Inner projections for two particles in a three-dimensional trap, with dipolar repulsion

Two particles in ℝ³ have H = ½(p₁² + p₂² + r₁² + r₂²) + V in oscillator units, with V = 30/r³ at distance r. E is the lowest level with relative angular momentum 2 (as for bosons) and an unexcited centre of mass.

Bounds are rounded outwards (lower ones down, upper ones up). Gaps come from the printed numbers.

Write the state as f(r) times the free r² exp(−r²/4). On f, H = 5 + K + V, and means ⟨…⟩ have the weight r⁶ exp(−r²/2). Here Krᵏ = k rᵏ − k(k + 5) rᵏ⁻², so Kr = −6/r + r and Kr² = −14 + 2r². Its levels are 0, 2, 4, … ⟨Krᵏ⟩ = 0 and ⟨r⟩ = μ = (16/5)√(2/π) ≈ 2.553231 give ⟨r⁻¹⟩ = (1/6)μ, ⟨r²⟩ = 7, ⟨r³⟩ = 8μ, ⟨r⁴⟩ = 63, ⟨r⁵⟩ = 80μ, ⟨r⁶⟩ = 693 and ⟨r⁷⟩ = 960μ.

Schwarz's inequality gives V ≥ |g⟩⟨g|/⟨g²/V⟩ for any g. Choosing g = (K − ε)f makes this weaker repulsion solvable: it lifts as many of K's levels above ε as the quadratic form G = ⟨fg⟩ + ⟨g²/V⟩ has negative directions. Try f = 1, with Kf = 0 and 1/V = r³/30:
⟨r³f²⟩ = ⟨r³⟩ = 8μ.
So G ≈ 0.68086ε² − ε, negative from 0 to 1.469. Hence E − 5 ≥ 1.468.

At ε = 1.64, one level must be lifted:
f = 1 − 0.33r − 0.64r²
g = 1.98/r + 7.32 + 0.2112r − 0.2304r²
⟨fg⟩ ≈ ⟨1.98/r + 6.6666 − 3.4716r − 4.984896r² − 0.059136r³ + 0.147456r⁴⟩ ≈ −28.1671
⟨g²/V⟩ ≈ ⟨0.13068r + 0.96624r² + 1.813958r³ + 0.0726528r⁴ − 0.1109484r⁵ − 0.003244032r⁶ + 0.001769472r⁷⟩ ≈ 28.1530.
G ≈ −0.0141 < 0, so E − 5 ≥ 1.64. Bazley's projection on 1, 2, 4, 8 and 16 of K's eigenfunctions gives 1.468, 1.6401, 1.64175, 1.64227 and 1.6424390.

Building f from the first n of 1, r, r², …, with Rayleigh–Ritz in the same, encloses E − 5. Gaps are relative to V's shift of this level, about 1.64.
n | lower | upper | gap | time
2 | 1.59 | 1.71 | 7.3% | 7 ms
3 | 1.6405 | 1.6436 | 0.19% | 8 ms
4 | 1.64230 | 1.64248 | 0.011% | 10 ms
6 | 1.642441 | 1.642460 | 0.0012% | 20 ms
8 | 1.6424458 | 1.6424488 | 0.00018% | 30 ms
12 | 1.642447862 | 1.642447882 | 1.2×10⁻⁶% | 60 ms
So 6.642447862 ≤ E ≤ 6.642447882.